An electron in a layer with an electric field and a magnetic field: hypervirial bounds

In effective atomic units, H = −½ d²/dz² + 0.01z + 0.00125z² acts in the 1D continuum region 0 < z < 10, with ψ = 0 on both walls. The electric force is 0.01, towards the left wall. A magnetic field B = 0.05 lies in the plane of the walls, and the momentum along them centres its parabola at z = 0. Use moments of the density to locate E, the second level, and its force on the wall at z = R = 10, meaning −∂E/∂R at fixed potential.

Bounds, including intermediate ones, are rounded outwards (lower ones down, upper ones up). Gaps come from the printed numbers.

With z = 10x and e = 200E, u = ψ obeys −u″ + Qu = eu, where Q = 20x + 25x². Let ∫u² dx = 1 and w = u′(1)². For g(0) = 0, the commutator with g∂ + ∂g gives ⟨Dg⟩ = g(1)w, where Dg = ½g‴ + 2(e − Q)g′ − Q′g. So
  g = x: w = 2e − 60⟨x⟩ − 100⟨x²⟩
  g = x²: w = 4e⟨x⟩ − 100⟨x²⟩ − 150⟨x³⟩
  g = x³: w = 6e⟨x²⟩ + 3 − 140⟨x³⟩ − 200⟨x⁴⟩
  g = x⁴: w = 8e⟨x³⟩ + 12⟨x⟩ − 180⟨x⁴⟩ − 250⟨x⁵⟩
  g = x⁵: w = 10e⟨x⁴⟩ + 30⟨x²⟩ − 220⟨x⁵⟩ − 300⟨x⁶⟩
  g = x⁶: w = 12e⟨x⁵⟩ + 60⟨x³⟩ − 260⟨x⁶⟩ − 350⟨x⁷⟩
  g = x⁷: w = 14e⟨x⁶⟩ + 105⟨x⁴⟩ − 300⟨x⁷⟩ − 400⟨x⁸⟩
  g = x⁸: w = 16e⟨x⁷⟩ + 168⟨x⁵⟩ − 340⟨x⁸⟩ − 450⟨x⁹⟩
If Dg > 0 inside and g(1) ≤ 0, the two sides have opposite signs, so no level has that e. Dg is linear in e, so checking two energies excludes all between. The windows below are placed knowing the levels, from local-energy bounds.

g = −11x² + 58x³ − 68x⁴ − 95x⁵ + 280x⁶ − 228x⁷ + 64x⁸ has g(1) = 0 and
  Dg = e(−44x + 348x² − 544x³ − 950x⁴ + 3360x⁵ − 3192x⁶ + 1024x⁷) + 174 − 816x − 1750x² + 10330x³ − 23300x⁴ + 48652x⁵ − 44300x⁶ − 29600x⁷ + 69440x⁸ − 28800x⁹.
At e = 33 that is 174 − 2268x + 9734x² − 7622x³ − 54650x⁴ + 159532x⁵ − 149636x⁶ + 4192x⁷ + 69440x⁸ − 28800x⁹, which stays above 0.15 on 0 < x < 1, coming closest near x = 0.49.
At e = 40 that is 174 − 2576x + 12170x² − 11430x³ − 61300x⁴ + 183052x⁵ − 171980x⁶ + 11360x⁷ + 69440x⁸ − 28800x⁹, which stays above 0.53 on 0 < x < 1, coming closest near x = 0.59.
This excludes 33 ≤ e ≤ 40.

g = x − 14x² − 27x³ + 476x⁴ − 1419x⁵ + 1862x⁶ − 1161x⁷ + 282x⁸ has g(1) = 0 and
  Dg = e(2 − 56x − 162x² + 3808x³ − 14190x⁴ + 22344x⁵ − 16254x⁶ + 4512x⁷) − 81 + 5652x − 41270x² + 117600x³ − 202185x⁴ + 240556x⁵ − 58420x⁶ − 303400x⁷ + 368520x⁸ − 126900x⁹.
At e = 43 that is 5 + 3244x − 48236x² + 281344x³ − 812355x⁴ + 1201348x⁵ − 757342x⁶ − 109384x⁷ + 368520x⁸ − 126900x⁹, which stays above 4.9 on 0 < x < 1, coming closest near x = 0.56.
At e = 48 that is 15 + 2964x − 49046x² + 300384x³ − 883305x⁴ + 1313068x⁵ − 838612x⁶ − 86824x⁷ + 368520x⁸ − 126900x⁹, which stays above 1.1 on 0 < x < 1, coming closest near x = 0.62.
This excludes 43 ≤ e ≤ 48.

Local-energy bounds show that the second level is the only one between e = 48 and 83, with the next Δ ≈ 49.4 higher. For each degree of g, linear programs extend chains of excluded windows inwards from those two values until the steps become small, each aimed part of the way to the known level and checked exactly. On what is left, any g with g(1) = 1 puts w between the extremes of Dg.
degree | new windows | e ≥ | e ≤ | gap/Δ | w ≥ | w ≤ | seconds
4 | 0 | 48 | 83 | 0.71 | – | – | 0.04
6 | 0 | 48 | 83 | 0.71 | – | – | 0.06
8 | 1 | 49 | 83 | 0.69 | – | – | 0.09
10 | 4 | 55 | 83 | 0.57 | – | – | 0.2
12 | 14 | 57.4 | 58.9 | 0.030 | 50.5 | 53.0 | 0.5
14 | 13 | 57.86 | 58.06 | 0.0040 | 51.22 | 51.60 | 0.6
16 | 13 | 57.946 | 57.980 | 6.9e-4 | 51.382 | 51.445 | 0.7
The best of these give 0.28973 ≤ E ≤ 0.28990, and the force w/(2R³) = w/2000 lies between 0.025691 and 0.025723.

The eigenfunction has e ≈ 57.96, ⟨x⟩ ≈ 0.5184 and ⟨x²⟩ ≈ 0.3341 (uncertified), so the first relation reads w ≈ 115.92 − 31.10 − 33.41 ≈ 51.4.